Keeping one direction of a positive remainder for a linear rotor in an axial field

(a) A linear rotor has H = L² + V with V = 6 cos θ − 10 cos³θ, in units of its rotational constant. E₀ is its lowest energy with L_z = 1. Compare V with a solvable potential, then improve that bound by the Cauchy–Schwarz inequality.
(b) As in (a), with V = 16 cos θ − 10 cos³θ.

Bounds are rounded outwards (lower ones down, upper ones up). Percentages come from the rounded numbers as printed.

(a) Writing ψ = f(θ) sin θ e^(iϕ) turns H into −∇² + V on f, where ∇²f = f″ + 3f′ cot θ, with weight sin³θ, and V gains the constant 2. With c = cos θ ∈ [−1, 1] and the constant 2 included, V = −10c³ + 6c + 2.

Without V, H₀ has the levels n(n + 3), with φ = 1 at energy e₀ = 0 and a gap Δ = 4 above it. The remainder P = V + 2 is nonnegative,
  V + 2 = −10c³ + 6c + 4 = (1 − c)[10(c + 1/2)² + 3/2] ≥ 0
and dropping it gives E₀ ≥ −2.

Keep instead P ≥ |Pφ⟩⟨Pφ|/⟨P⟩ and H₀ ≥ e₀ + Δ(1 − |φ⟩⟨φ|). Their sum exceeds e₀ by at least the lower eigenvalue δ of a 2 × 2 matrix on the span of φ and Pφ, with trace Δ + ⟨P²⟩/⟨P⟩ and determinant Δ⟨P⟩. Averaging over the normalized measure, ⟨cⁿ⁺²⟩/⟨cⁿ⟩ = (n + 1)/(n + 5) and odd moments vanish, so ⟨c²⟩ = 1/5, ⟨c⁴⟩ = 3/35 and ⟨c⁶⟩ = 1/21. Then
  ⟨P⟩ = ⟨−10c³ + 6c + 4⟩ = 4
  ⟨P²⟩ = ⟨100c⁶ − 120c⁴ − 80c³ + 36c² + 48c + 16⟩ = 100/21 − 72/7 + 36/5 + 16 = 1856/105
  trace = 4 + (1856/105)/4 = 884/105 and determinant = 16
so E₀ ≥ −2 + δ = −2 + 442/105 − √((442/105)² − 16) > 0.89. From above, φ itself gives E₀ ≤ −2 + 4 = 2.

Take f = 1 − c/2, so that f′ = (1/2) sin θ. With the same moments,
  norm = ⟨c²/4 − c + 1⟩ = 1/20 + 1 = 21/20
  kinetic = ⟨−c²/4 + 1/4⟩ = −1/20 + 1/4 = 1/5
  potential = ⟨−5c⁵/2 + 10c⁴ − 17c³/2 − 11c²/2 + 4c + 2⟩ = 6/7 − 11/10 + 2 = 123/70
and E₀ ≤ (1/5 + 123/70)/(21/20) = 274/147 < 1.87.

So 0.89 ≤ E₀ ≤ 1.87, a gap of 17% of the height above the bottom of the well (5.80). Numerically (uncertified) E₀ ≈ 1.799. On the same scale the lower bounds −2.00 and 0.89 miss it by 66% and 16%, and the upper bounds 2.00 and 1.87 by 3.5% and 1.2%. The projection recovers 76% of what dropping P lost. Temple's inequality can't use this φ and this gap, because ⟨P⟩ ≥ Δ.

(b) With c = cos θ ∈ [−1, 1] and the constant 2 included, V = −10c³ + 16c + 2.

Without V, H₀ has the levels n(n + 3), with φ = 1 at energy e₀ = 0 and a gap Δ = 4 above it. The remainder P = V + 6 is nonnegative,
  V + 6 = −10c³ + 16c + 8 = (c + 3/4)²(113/8 − 10c) + (7/8)(c + 1/4)² ≥ 0
and dropping it gives E₀ ≥ −6.

Averaging over the normalized measure, ⟨cⁿ⁺²⟩/⟨cⁿ⟩ = (n + 1)/(n + 5) and odd moments vanish, so ⟨c²⟩ = 1/5, ⟨c⁴⟩ = 3/35 and ⟨c⁶⟩ = 1/21. Then
  ⟨P⟩ = ⟨−10c³ + 16c + 8⟩ = 8
  ⟨P²⟩ = ⟨100c⁶ − 320c⁴ − 160c³ + 256c² + 256c + 64⟩ = 100/21 − 192/7 + 256/5 + 64 = 1388/15
  trace = 4 + (1388/15)/8 = 467/30 and determinant = 32
so E₀ ≥ −6 + δ = −6 + 467/60 − √((467/60)² − 32) > −3.563. From above, φ itself gives E₀ ≤ −6 + 8 = 2.

Take f = 1 − 2c + c², so that f′ = (2 − 2c) sin θ. With the same moments,
  norm = ⟨c⁴ − 4c³ + 6c² − 4c + 1⟩ = 3/35 + 6/5 + 1 = 16/7
  kinetic = ⟨−4c⁴ + 8c³ − 8c + 4⟩ = −12/35 + 4 = 128/35
  potential = ⟨−10c⁷ + 40c⁶ − 44c⁵ − 22c⁴ + 78c³ − 52c² + 8c + 2⟩ = 40/21 − 66/35 − 52/5 + 2 = −176/21
and E₀ ≤ (128/35 − 176/21)/(16/7) = −31/15 < −2.066.

So −3.563 ≤ E₀ ≤ −2.066, a gap of 26% of the height above the bottom of the well (5.67). Numerically (uncertified) E₀ ≈ −2.1199. On the same scale the lower bounds −6.000 and −3.563 miss it by 68% and 25%, and the upper bounds 2.000 and −2.066 by 73% and 0.95%. The projection recovers 63% of what dropping P lost. Temple's inequality can't use this φ and this gap, because ⟨P⟩ ≥ Δ.